Hydrogen in a spherical cavity: Temple and Lehmann bounds

In atomic units, H = −½∇² − 1/r acts in the 3D continuum region r < 4, with ψ = 0 at r = 4. Enclose E, the second level with ℓ = 0. Levels are counted within that sector.

Bounds, including intermediate ones, are rounded outwards (lower ones down, upper ones up). Gaps and percentages come from the printed numbers.

If E < ρ ≤ E₃, the third level, then (H − E)(H − ρ) ≥ 0. That gives Temple's E ≥ ⟨H⟩ − variance/(ρ − ⟨H⟩) whenever ⟨H⟩ < ρ. Removing the wall at r = 4 lowers every level, to the Coulomb level n = 3, so E₃ ≥ −1²/(2·3²) ≥ −0.05556. A share 0.42 of the kinetic energy holds −1/r above its level n = 1, −0.5/0.42. The other 0.58 sees the empty cavity, whose third level exceeds 2.775, so E₃ ≥ 0.58·2.775 − 0.5/0.42 ≥ 0.4190. The tangent 1/r ≤ (1/8)/r² + 2 turns the empty cavity's Bessel order 1/2 into 0. That function's third positive zero exceeds 8.653, so E₃ ≥ 8.653²/32 − 2 ≥ 0.3398. For a higher floor, a polynomial with two nodes whose local energy Hψ/ψ is proved to exceed 1.87 shows that E₃ does too. Rounding down, take ρ = 1.8.

Put r = 4x and write the radial function as f(x). On 0 < x < 1,
  Hf = [−x f″ − 2f′ − 8f]/(32x).
The measure is x² dx, and f needs f(1) = 0. The first three basis functions are
  f₁ = 1 − x,  Hf₁ = −(3/16)/x + 1/4
  f₂ = x − x²,  Hf₂ = −(1/16)/x − 1/16 + (1/4)x
  f₃ = x² − x³,  Hf₃ = −3/16 + (1/8)x + (1/4)x²
i, j | ⟨fᵢ, fⱼ⟩ | ⟨fᵢ, Hfⱼ⟩ | ⟨Hfᵢ, Hfⱼ⟩
1, 1 | 1/30 | −1/96 | 7/768
1, 2 | 1/60 | −1/320 | 7/1536
2, 2 | 1/105 | 0 | 13/3840
1, 3 | 1/105 | −1/960 | 7/2560
2, 3 | 1/168 | 1/1344 | 1/320
3, 3 | 1/252 | 1/840 | 5/1344

The 2×2 secular equation 256ε² − 32ε − 63 = 0 has roots −0.43750 and 0.56250 (rounded up), so E ≤ 0.56250. Lehmann's vector, which maximizes the Temple bound, is near
  f = 2f₁ − 5f₂ = 2 − 7x + 5x²,
  Hf = −(1/16)/x + 13/16 − (5/4)x,
with ⟨H⟩ = 35/64 ≈ 0.547 and variance 0.4871. Subtracting 0.4871/1.253 ≈ 0.389 gives E ≥ 0.158.
The 3×3 secular equation 512ε³ − 1120ε² − 168ε + 231 = 0 has roots −0.47758, 0.42097 and 2.2442 (rounded up), so E ≤ 0.42097. Lehmann's vector is near
  f = 9f₁ − 30f₂ + 17f₃ = 9 − 39x + 47x² − 17x³,
  Hf = (3/16)/x + 15/16 − (43/8)x + (17/4)x²,
with ⟨H⟩ = 555/1316 ≈ 0.42173 and variance 0.008217. Subtracting 0.008217/1.378 ≈ 0.00596 gives E ≥ 0.41577.

More polynomials close the gap, which is given relative to Δ = E₃ − E ≈ 1.45:
functions | Ritz upper | Temple with Ritz's vector | Lehmann lower | gap/Δ | seconds
2 | 0.57 | 0.13 | 0.15 | 0.29 | 0.002
3 | 0.4210 | 0.4138 | 0.4160 | 0.0034 | 0.004
4 | 0.4209 | 0.4138 | 0.4195 | 9.7e-4 | 0.004
5 | 0.4202372 | 0.4202003 | 0.4202300 | 5.0e-6 | 0.006
7 | 0.420235634 | 0.420235562 | 0.420235608 | 1.8e-8 | 0.007

The lower bound that each floor gives, with three functions:
floor | ρ | Lehmann
free atom | −0.05556 | no bound
shared kinetic energy | 0.419 | no bound
inverse-square tangent | 0.3398 | no bound
local energy | 1.87 | 0.41636
At ρ = 1.8, raising the lower bound from 0.4160 to 0.420235608 closes 85% of the 3-function gap.

Local-energy bounds on the same level as the outer wall moves:
outer wall's r | lower | upper
2.8 | 1.3605 | 1.3606
3.6 | 0.6195 | 0.6196
4 | 0.4202 | 0.4203
5.2 | 0.1075 | 0.1076